The monomer–dimer gas on a three-dimensional net with coordination 7

The infinite net has sites A and B in each cell (r₁,r₂,r₃). The bonds are A–A(0,1,0), A–A(0,0,1), A–B, A–B(1,0,0), A–B(0,−1,−1), B–B(0,1,0), B–B(0,0,1) and their translates, where a bare letter means cell 0. Dimers cover bonds, no two sharing a site, with activity z = 1/2. Bound the pressure p = lim (ln Z)/N per site.

Bounds are rounded outwards (lower ones down, upper ones up). Gaps and percentages come from the printed numbers.

By Heilmann–Lieb the matching polynomial's roots are real, with squares x ≤ 4(7 − 1) = 24. So p is the mean of g(x) = ½ ln(1 + (1/2)x), whose derivatives alternate in sign. By Godsil, ⟨xᵏ⟩ counts closed walks of length 2k on the tree of self-avoiding paths.

From any site, the paths of 1, 2, … steps number 7, 42, 252, 1456, 8456, and the closed walks of 2, 4, … steps 7, 7² + 7×6 = 91, 7³ + 2×7×42 + 7×6² + 252 = 1435, then 24899 and 457387.
With 14 rings of 4 bonds per cell, the mean first departs from that on the tree of all non-reversing paths at k = 4: 24955 − 8×14/2 = 24899.

For k = 0, 1, …, the moments mₖ = ⟨xᵏ⟩ begin 1, 7, 91, 1435, 24899, 457387, 8726161, 171023699. The means of (24 − x)xᵏ begin 17, 77, 749, 9541, 140189, 2251127.

A Gauss, Radau or Lobatto rule replaces the spectrum by a few weighted nodes with the same moments up to order K, fixing none, one or both ends of x's range as nodes. The others are the roots of a polynomial that is orthogonal under the weight which vanishes at those ends. The rule integrates a Hermite interpolant of g, whose remainder has one sign, so rules with a node at 0 give lower bounds and the others upper bounds.
K = 1: Lobatto gives (17/24) g(0) + (7/24) g(24), so p ≥ 0.374.
   Gauss gives g(7), so p ≤ 0.753.
K = 2: Radau gives (6/13) g(0) + (7/13) g(13), so p ≥ 0.542.
   Radau gives (289/331) g(77/17) + (42/331) g(24) ≈ 0.517 + 0.163, so p ≤ 0.680.
K = 3: Lobatto gives (81/214) g(0) + 0.5546 g(107/11) + (21/314) g(24) ≈ 0 + 0.490 + 0.086, so p ≥ 0.576.
   Gauss, from the roots of x² − 19x + 42, gives 0.67995 g((19 − √193)/2) + 0.32005 g((19 + √193)/2) ≈ 0.280 + 0.356, so p ≤ 0.636.
K = 4: Radau, from the roots of 9x² − 223x + 1054, gives (156/527) g(0) + 0.4947 g(6.358) + 0.2093 g(18.42) ≈ 0 + 0.3537 + 0.2431, so p ≥ 0.596.
   Radau, from the roots of 243x² − 3733x + 6202, gives 0.5940 g(1.895) + 0.3674 g(13.47) + 0.03860 g(24) ≈ 0.198 + 0.376 + 0.050, so p ≤ 0.624.
K = 5: Lobatto, from the roots of 443x² − 9307x + 35640, gives 0.2584 g(0) + 0.4604 g(5.037) + 0.2576 g(15.97) + 0.02363 g(24) ≈ 0 + 0.2896 + 0.2828 + 0.0303, so p ≥ 0.602.
   Gauss, from the roots of 39x³ − 1194x² + 8893x − 9562, gives 0.49284 g(1.289) + 0.36123 g(9.685) + 0.14593 g(19.64) ≈ 0.123 + 0.319 + 0.174, so p ≤ 0.616.
K = 6: Radau, from the roots of 38248x³ − 1390847x² + 14169409x − 35126818, gives 0.2170 g(0) + 0.40456 g(3.6641) + 0.271270 g(12.2665) + 0.10718 g(20.433) ≈ 0 + 0.21057 + 0.26649 + 0.12955, so p ≥ 0.6066.
   Radau, from the roots of 1547336x³ − 41435803x² + 261635189x − 227860346, gives 0.44263 g(1.0336) + 0.35405 g(8.0533) + 0.1884 g(17.69) + 0.014926 g(24) ≈ 0.09220 + 0.28585 + 0.21543 + 0.01914, so p ≤ 0.6127.

Gaps are relative to the last row's midpoint, p ≈ 0.609, and K = 9 is skipped.
K | p ≥ | p ≤ | gap/p
6 | 0.6066 | 0.6127 | 1.0%
7 | 0.6078 | 0.6109 | 0.51%
8 | 0.6087 | 0.6103 | 0.26%
10 | 0.60927 | 0.60966 | 0.064%
These rules and 10 exact moments took 2 s. The Mayer series begins 7/4 − 91/16 + 1435/48 − 24899/128 ≈ −168.6, with growing terms. At K = 8, knowing only x ≤ 48 gives p ≤ 0.6106, and having no ceiling p ≤ 0.6109, which multiply the gap by 1.2 and 1.4.

The covered share of the sites is ρ = ⟨zx/(1 + zx)⟩. Its derivatives in x alternate too, and the rules without the top node are Padé approximants. These are the first few.
ρ ≤ 7z/(1 + 7z) ≤ 0.7778
ρ ≥ 7z/(1 + 13z) ≥ 0.4666
ρ ≤ (7z + 42z²)/(1 + 19z + 42z²) ≤ 0.6667
ρ ≥ (63z + 742z²)/(9 + 223z + 1054z²) ≥ 0.5651
ρ ≤ (273z + 4809z² + 9562z³)/(39 + 1194z + 8893z² + 9562z³) ≤ 0.6250
K = 10 gives 0.6034 ≤ ρ ≤ 0.6059. The Bethe approximation, which ignores rings, gives p ≈ 0.60885, and that lies 0.069% of p below the lower bound. As z → ∞, the upper rule for ½⟨ln x⟩ puts the entropy of close-packed dimers at most 0.6171 per site, where the Brègman–Kahn–Lovász bound ln(7!)/14 is 0.6090.